Rydberg blockade on a king's graph with vacancies (21 atoms), at detuning Δ = 0

21 atoms sit on a square grid of spacing 1 (dots are empty):
  1  2  3  4  5
  6  7  8  .  9
 10 11 12 13 14
 15 16  . 17 18
 19  . 20 21  .
A radius of 1.6 blockades 49 pairs. No such pair may be doubly excited. In units of half the Rabi frequency, H = −Σ σˣᵢ − Δk on the allowed configurations, where k counts excited atoms and Δ = 0. Bound the lowest energy E₀.

Bounds, including those on Hψ/ψ, ⟨k⟩ and the cliques' levels, are rounded outwards (lower ones down, upper ones up). Widths come from the printed bounds.

Keeping the blockade only inside the cliques {1,2,6,7}, {3}, {4,5,9}, {8,12}, {10,11,15,16}, {13,14,17,18}, {19}, {20,21} enlarges the space, which can only lower the energy. Each clique is then a superatom whose drive grows as √size, with lowest level −√4 = −2, −√3 > −1.733, −√2 > −1.415 and −√1 = −1, so E₀ ≥ −3×2 − 1.733 − 2×1.415 − 2×1 = −12.563.

Off-diagonal elements are ≤ 0, so E₀ ≥ min Hψ/ψ for any ψ > 0 (Barta). The N(k) configurations with k excitations leave at most F(k) atoms free to be excited. Take ψ = 0.62ᵏ. Then Hψ/ψ (last column) is lowest for an excited set that leaves the most free:
k | N | such a set | its free atoms | F | −k/0.62 − 0.62F ≥
0 | 1 | {} | {1…21} | 21 | −13.02
1 | 21 | {5} | {1,2,3,6,7,8,10…21} | 18 | −12.78
2 | 161 | {5,19} | {1,2,3,6,7,8,10…14,17,18,20,21} | 15 | −12.53
3 | 573 | {1,3,5} | {10…21} | 12 | −12.28
4 | 997 | {1,3,5,19} | {10…14,17,18,20,21} | 9 | −12.04
5 | 837 | {1,3,5,10,19} | {12,13,14,17,18,20,21} | 7 | −12.41
6 | 341 | {1,3,5,10,12,19} | {14,18,20,21} | 4 | −12.16
7 | 64 | {1,3,5,10,12,14,19} | {20,21} | 2 | −12.54
8 | 4 | {1,3,5,10,12,14,19,20} | {} | 0 | −12.91
So this ψ gives E₀ ≥ −13.02. From above, ψ = 0.55ᵏ weights the rows by N×0.3025ᵏ ≈ 1, 6.35, 14.7, 15.9, 8.35, 2.12, 0.261, 0.0148, 0.000280. The unrounded weights give ⟨k⟩ ≥ 2.650, so E₀ ≤ −(2/0.55)⟨k⟩ ≤ −9.63.

Now let ψ be any function of k. Barta gives E₀ ≥ −12.29 if every ratio r(k) = ψ(k+1)/ψ(k) has F(k)r(k) ≤ 12.29 − k/r(k−1). Rounding each down:
  r(0) = 12.29/21 → 0.5852
  r(1) = (12.29 − 1/0.5852)/18 → 0.5878
  r(2) = (12.29 − 2/0.5878)/15 → 0.5924
  r(3) = (12.29 − 3/0.5924)/12 → 0.6021
  r(4) = (12.29 − 4/0.6021)/9 → 0.6273
  r(5) = (12.29 − 5/0.6273)/7 → 0.617
  r(6) = (12.29 − 6/0.617)/4 → 0.6413
  r(7) = (12.29 − 7/0.6413)/2 → 0.6873
and finally 12.29 − 8/0.6873 ≈ 0.65 ≥ 0. This is a tridiagonal eigenproblem with squared off-diagonals (k+1)F(k) = 21, 36, 45, 48, 45, 42, 28, 16. Rayleigh's upper bound replaces F(k) by its mean (k+1)N(k+1)/N(k), giving 21, 2²×161/21 ≈ 30.7, 3²×573/161 ≈ 32.0, 4²×997/573 ≈ 27.8, 5²×837/997 ≈ 21.0, 6²×341/837 ≈ 14.7, 7²×64/341 ≈ 9.20, 8²×4/64 ≈ 4.00.

Barta's and Rayleigh's bounds, each optimized separately, with parameters counted after symmetry and widths relative to the 10.0563 that driving provably gains:
  ψ(k), from the two tridiagonal eigenvalues (8 parameters): [−12.2879, −9.6770], 26%
  a factor per excited atom (21 parameters, 0.1 s): [−11.6165, −10.0190], 16%
  × a function of k (28 parameters, 0.2 s): [−11.0467, −10.0282], 10%
  × a factor per free atom (46 parameters, 0.9 s): [−10.2497, −10.0540], 1.9%
  × pair factors at distance 2 in the blockade graph (101 parameters, 7 s): [−10.1488, −10.0551], 0.93%
  eigenvector (all 2999 configurations): [−10.0564, −10.0563]

Elsewhere ψ(k) gives [−4.53, −4.14] at Δ = −4, [−22.22, −18.29] at Δ = 2 and [−160.80, −160.20] at Δ = 20. For large Δ the ends approach −8Δ − 16/Δ and −8Δ − 4.00/Δ.